Kerr modes with pair hopping on a triangle with a tail

The a are boson annihilation operators, with no limit on the numbers n = a†a. Enclose the lowest eigenvalue E₀ of
  (a) H = −4a₁†a₁ − 4a₂†a₂ + 2a₃†a₃ + 2a₄†a₄ + 6a₁†²a₁² + 4a₂†²a₂² + 6a₃†²a₃² + 6a₄†²a₄² − (12a₁² + 4a₂² + 12a₃² + 12a₄² + a₂†²a₁² + a₃†²a₁² + a₃†²a₂² + a₄†²a₃² + h.c.)
  (b) H = 4a₁†a₁ + 4a₂†a₂ − 2a₃†a₃ − 2a₄†a₄ + 9a₁†²a₁² + 9a₂†²a₂² + 7a₃†²a₃² + 7a₄†²a₄² − (12a₁² + 12a₂² + 12a₃² + 12a₄² + a₂†²a₁² + 2a₃†²a₁² + 2a₃†²a₂² + a₄†²a₃² + h.c.)
  (c) H = 4a₄†a₄ + 7a₁†²a₁² + 7a₂†²a₂² + 7a₃†²a₃² + 7a₄†²a₄² − (12a₁² + 12a₂² + 4a₃² + 6a₄² + 2a₂†²a₁² + a₃†²a₁² + a₃†²a₂² + a₄†²a₃² + h.c.)
  (d) H = 7a₁†²a₁² + 7a₂†²a₂² + 8a₃†²a₃² + 8a₄†²a₄² − (12a₁² + 4a₂² + 4a₃² + 12a₄² + a₂†²a₁² + 2a₃†²a₁² + 2a₃†²a₂² + a₄†²a₃² + h.c.)

Bounds are rounded outwards (lower ones down, upper ones up). Percentages come from the rounded numbers as printed.

(a) With |A|² = A†A, put each term that changes the n's into a square:
  |a₁² − a₂²|² = a₁†²a₁² + a₂†²a₂² − (a₂†²a₁² + h.c.)
  |a₁² − a₃²|² = a₁†²a₁² + a₃†²a₃² − (a₃†²a₁² + h.c.)
  |a₂² − a₃²|² = a₂†²a₂² + a₃†²a₃² − (a₃†²a₂² + h.c.)
  |a₃² − a₄²|² = a₃†²a₃² + a₄†²a₄² − (a₄†²a₃² + h.c.)
  (6/7)|−7 + 2a₁²|² = 42 + (24/7)a₁†²a₁² − (12a₁² + h.c.)
  (4/3)|−3 + a₂²|² = 12 + (4/3)a₂†²a₂² − (4a₂² + h.c.)
  3|−4 + a₃²|² = 48 + 3a₃†²a₃² − (12a₃² + h.c.)
  (6/5)|−5 + 2a₄²|² = 30 + (24/5)a₄†²a₄² − (12a₄² + h.c.)
Since a†²a² = n(n − 1), what is left is −132 and a function of each whole number n:
  (4/7)n₁(n₁ − 1) − 4n₁ ≥ −64/7, at n₁ = 4
  (2/3)n₂(n₂ − 1) − 4n₂ ≥ −8, at n₂ = 3
  2n₃ ≥ 0, at n₃ = 0
  (1/5)n₄(n₄ − 1) + 2n₄ ≥ 0, at n₄ = 0
The squares are nonnegative, so adding all this gives E₀ ≥ −1044/7 ≥ −149.1429.

For an upper bound, take coherent states with α = (1.8, 1.8, 1.8, 1.6), which replace each a and a† by its α. Then ⟨H⟩ = −4·3.24 − 4·3.24 + 2·3.24 + 2·2.56 + 6·10.4976 + 4·10.4976 + 6·10.4976 + 6·6.5536 − 24·3.24 − 8·3.24 − 24·3.24 − 24·2.56 − 2·10.4976 − 2·10.4976 − 2·10.4976 − 2·8.2944 = −129.4912.

Hence −149.1429 ≤ E₀ ≤ −129.4912, a gap of 15% of the trial energy's depth below the vacuum (at 0).

(b) Take
  |a₁² − a₂²|² = a₁†²a₁² + a₂†²a₂² − (a₂†²a₁² + h.c.)
  (1/6)|4a₁² − 3a₃²|² = (8/3)a₁†²a₁² + (3/2)a₃†²a₃² − (2a₃†²a₁² + h.c.)
  (1/3)|3a₂² − 2a₃²|² = 3a₂†²a₂² + (4/3)a₃†²a₃² − (2a₃†²a₂² + h.c.)
  (1/15)|3a₃² − 5a₄²|² = (3/5)a₃†²a₃² + (5/3)a₄†²a₄² − (a₄†²a₃² + h.c.)
  (1/3)|−9 + 4a₁²|² = 27 + (16/3)a₁†²a₁² − (12a₁² + h.c.)
  (6/5)|−5 + 2a₂²|² = 30 + (24/5)a₂†²a₂² − (12a₂² + h.c.)
  (4/11)|−11 + 3a₃²|² = 44 + (36/11)a₃†²a₃² − (12a₃² + h.c.)
  (6/5)|−5 + 2a₄²|² = 30 + (24/5)a₄†²a₄² − (12a₄² + h.c.)
What is left is −131 and
  4n₁ ≥ 0, at n₁ = 0
  (1/5)n₂(n₂ − 1) + 4n₂ ≥ 0, at n₂ = 0
  (97/330)n₃(n₃ − 1) − 2n₃ ≥ −246/55, at n₃ = 4
  (8/15)n₄(n₄ − 1) − 2n₄ ≥ −44/15, at n₄ = 2
So E₀ ≥ −138.4061.

For an upper bound, take coherent states with α = (1.4, 1.4, 1.8, 1.6). Then ⟨H⟩ = 4·1.96 + 4·1.96 − 2·3.24 − 2·2.56 + 9·3.8416 + 9·3.8416 + 7·10.4976 + 7·6.5536 − 24·1.96 − 24·1.96 − 24·3.24 − 24·2.56 − 2·3.8416 − 4·6.3504 − 4·6.3504 − 2·8.2944 = −115.768.

Hence −138.4061 ≤ E₀ ≤ −115.768, a gap of 20% of the trial energy's depth below the vacuum (at 0).

(c) Take
  2|a₁² − a₂²|² = 2a₁†²a₁² + 2a₂†²a₂² − (2a₂†²a₁² + h.c.)
  (1/2)|a₁² − 2a₃²|² = (1/2)a₁†²a₁² + 2a₃†²a₃² − (a₃†²a₁² + h.c.)
  (1/2)|a₂² − 2a₃²|² = (1/2)a₂†²a₂² + 2a₃†²a₃² − (a₃†²a₂² + h.c.)
  |a₃² − a₄²|² = a₃†²a₃² + a₄†²a₄² − (a₄†²a₃² + h.c.)
  (1/2)|−8 + 3a₁²|² = 32 + (9/2)a₁†²a₁² − (12a₁² + h.c.)
  (1/2)|−8 + 3a₂²|² = 32 + (9/2)a₂†²a₂² − (12a₂² + h.c.)
  2|−2 + a₃²|² = 8 + 2a₃†²a₃² − (4a₃² + h.c.)
  6|−1 + a₄²|² = 6 + 6a₄†²a₄² − (6a₄² + h.c.)
What is left is −78 and
  nothing on site 1
  nothing on site 2
  nothing on site 3
  4n₄ ≥ 0, at n₄ = 0
So E₀ ≥ −78.

For an upper bound, take coherent states with α = (1.6, 1.6, 1.2, 0.8). Then ⟨H⟩ = 4·0.64 + 7·6.5536 + 7·6.5536 + 7·2.0736 + 7·0.4096 − 24·2.56 − 24·2.56 − 8·1.44 − 12·0.64 − 4·6.5536 − 2·3.6864 − 2·3.6864 − 2·0.9216 = −73.1904.

Hence −78 ≤ E₀ ≤ −73.1904, a gap of 6.6% of the trial energy's depth below the vacuum (at 0).

(d) Take
  (1/6)|2a₁² − 3a₂²|² = (2/3)a₁†²a₁² + (3/2)a₂†²a₂² − (a₂†²a₁² + h.c.)
  (1/3)|2a₁² − 3a₃²|² = (4/3)a₁†²a₁² + 3a₃†²a₃² − (2a₃†²a₁² + h.c.)
  (1/10)|5a₂² − 4a₃²|² = (5/2)a₂†²a₂² + (8/5)a₃†²a₃² − (2a₃†²a₂² + h.c.)
  |a₃² − a₄²|² = a₃†²a₃² + a₄†²a₄² − (a₄†²a₃² + h.c.)
  (6/5)|−5 + 2a₁²|² = 30 + (24/5)a₁†²a₁² − (12a₁² + h.c.)
  (1/3)|−4 + 3a₂²|² = 16/3 + 3a₂†²a₂² − (4a₂² + h.c.)
  (4/15)|−5 + 3a₃²|² = 20/3 + (12/5)a₃†²a₃² − (4a₃² + h.c.)
  (3/7)|−7 + 4a₄²|² = 21 + (48/7)a₄†²a₄² − (12a₄² + h.c.)
What is left is −63 and
  (1/5)n₁(n₁ − 1) ≥ 0, at n₁ = 0
  nothing on site 2
  nothing on site 3
  (1/7)n₄(n₄ − 1) ≥ 0, at n₄ = 0
So E₀ ≥ −63.

For an upper bound, take coherent states with α = (1.6, 1.2, 1.2, 1.4). Then ⟨H⟩ = 7·6.5536 + 7·2.0736 + 8·2.0736 + 8·3.8416 − 24·2.56 − 8·1.44 − 8·1.44 − 24·1.96 − 2·3.6864 − 4·3.6864 − 4·2.0736 − 2·2.8224 = −59.8656.

Hence −63 ≤ E₀ ≤ −59.8656, a gap of 5.2% of the trial energy's depth below the vacuum (at 0).